Bounds on the magnetization curve of the spin-1/2 Heisenberg antiferromagnet on a bond-depleted body-centred cubic lattice, J = (1, 1/4, 3/4)

Spins 1/2 sit on an infinite body-centred cubic lattice with 3/8 of its bonds removed. Its 3D cell has four sites (A1 to A4), and A2(1,1,0) is A2 shifted by (1,1,0) cells. Each cell's ten bonds form three symmetry classes:
class 1, J₁ = 1: A1–A2, A1–A2(1,1,0), A3–A4, A3–A4(1,1,0) (making chains)
class 2, J₂ = 1/4: A1–A3, A1–A3(1,−1,0), A2–A4(0,0,1), A2–A4(1,−1,1) (making chains)
class 3, J₃ = 3/4: A1–A2(0,1,0), A3–A4(0,1,0) (making dimers)
H = Σ J Sᵢ·Sⱼ − h Σ Sᶻᵢ counts each bond once, with ħ = 1. Bound the ground-state energy per site e at every h ≥ 0, and the field h* at which all spins become polarized.

Decimal bounds and ranges are rounded outwards (lower ends down, upper ends up). Gaps and the trial energy's size come from the rounded bounds.

Let c₁, c₂, c₃ be the mean of ⟨S·S⟩ over each class, and m that of ⟨Sᶻ⟩. Then e = c₁ + (1/4)c₂ + (3/8)c₃ − hm. A piece with total spin T has Tᶻ ≤ T, so any rising line under its levels, plotted against T, is an operator inequality in Tᶻ. Averaged over the piece's symmetry copies, it holds for these means in any state. S₁, S₂, … are a piece's spins as listed, and a sum of spins shares its letter with its quantum number.

The bond A1–A2 has levels −3/4, 1/4 at T = 0, 1, so c₁ ≥ max[−3/4, 2m − 3/4].
The bond A1–A3 likewise gives c₂ ≥ max[−3/4, 2m − 3/4].
The bond A1–A2(0,1,0) likewise gives c₃ ≥ max[−3/4, 2m − 3/4].
(a) On the four-arm star {A1, A2, A3, A2(0,1,0), A2(1,1,0)}, K = S₂+S₃+S₄+S₅ and T = S₁+K give S₁·K = (1/2)T(T+1) − (1/2)K(K+1) − 3/8. Its lowest level for each T is −1, −3/2, 1 at T = 1/2, 3/2, 5/2, and Tᶻ averages to 5m. So
  2c₁ + c₂ + c₃ ≥ max[−3/2, (25/2)m − 21/4].
(b) On the three-arm star {A1, A2, A2(0,1,0), A2(1,1,0)}, K = S₂+S₃+S₄ and T = S₁+K give S₁·K = (1/2)T(T+1) − (1/2)K(K+1) − 3/8. Its lowest level for each T is −3/4, −5/4, 3/4 at T = 0, 1, 2, and Tᶻ averages to 4m. So
  2c₁ + c₃ ≥ max[−5/4, 8m − 13/4].

Minimizing e under these, with c₁ ≤ 1/4, c₂ ≤ 1/4, c₃ ≤ 1/4 and |m| ≤ 1/2, gives a broken line:
h | optimal c₁, c₂, c₃ | optimal m | e ≥
0 to 1/2 | −3/4, −1/4, 1/4 | 0 | −23/32
1/2 to 5/4 | −5/12, −1/4, −5/12 | 1/6 | −61/96 − (1/6)h
5/4 to 13/4 | −3/8, −3/8, −3/8 | 3/16 | −39/64 − (3/16)h
above 13/4 | 1/4, 1/4, 1/4 | 1/2 | 13/32 − (1/2)h
As e is concave in h, and its slope is at least −1/2, only the corners need proof, each by a positive combination of the inequalities:
  h = 0: e = (1/4)c₁ + (1/4)(2c₁ + c₂ + c₃) + (1/8)(2c₁ + c₃) ≥ −3/16 − 3/8 − 5/32 = −23/32
  h = 1/2: e = (1/4)(c₁ − 2m) + (1/4)(2c₁ + c₂ + c₃) + (1/8)(2c₁ + c₃) ≥ −3/16 − 3/8 − 5/32 = −23/32
  h = 5/4: e = (1/2)(c₁ − 2m) + (1/8)(c₃ − 2m) + (1/4)(2c₁ + c₂ + c₃) ≥ −3/8 − 3/32 − 3/8 = −27/32
  h = 13/4: e = (c₁ − 2m) + (1/4)(c₂ − 2m) + (3/8)(c₃ − 2m) ≥ −3/4 − 3/16 − 9/32 = −39/32

Trial states give upper bounds. In the cone state the spins have azimuth 0° at A1, 180° at A2, 180° at A3, 0° at A4 in every cell, and one polar angle θ. So e ≤ −(13/32) sin²θ + (13/32) cos²θ − (1/2)h cos θ, which is least at cos θ = (4/13)h, up to 1.
State 1 has A1 and A4 down and the rest up: c₁ = −1/4, c₂ = −1/4, c₃ = −1/4 and m = 0, so e ≤ −13/32.
State 2 has all spins up: c₁ = 1/4, c₂ = 1/4, c₃ = 1/4 and m = 1/2, so e ≤ 13/32 − (1/2)h.

The pieces are added one at a time below. Gaps are relative to 0.406, the size of the trial energy at h = 0. The last column is what the inequalities allow once e is at most the trial energy, before that is rounded.
h | e ≥ from bonds | with (a) | with (b) | e ≤ | gap | m over its saturated value
0 | −1.219 | −0.782 | −0.719 | −0.406 (state 1) | 77% | ≤ 0.50
0.5 | −1.219 | −0.782 | −0.719 | −0.425 (cone) | 72% | ≤ 0.58
1 | −1.219 | −0.823 | −0.803 | −0.483 (cone) | 79% | ≤ 0.66
1.5 | −1.219 | −0.891 | −0.891 | −0.579 (cone) | 77% | ≤ 0.74
2 | −1.219 | −0.985 | −0.985 | −0.713 (cone) | 67% | ≤ 0.81
2.5 | −1.219 | −1.079 | −1.079 | −0.887 (cone) | 47% | 0.16 to 0.89
3 | −1.219 | −1.172 | −1.172 | −1.098 (cone) | 18% | 0.30 to 0.97

Above h = 13/4 the lower bound equals the polarized state's energy, so h* ≤ 13/4 = 3.25. The cone is lower than that state up to h = 13/4. So h* = 13/4 exactly.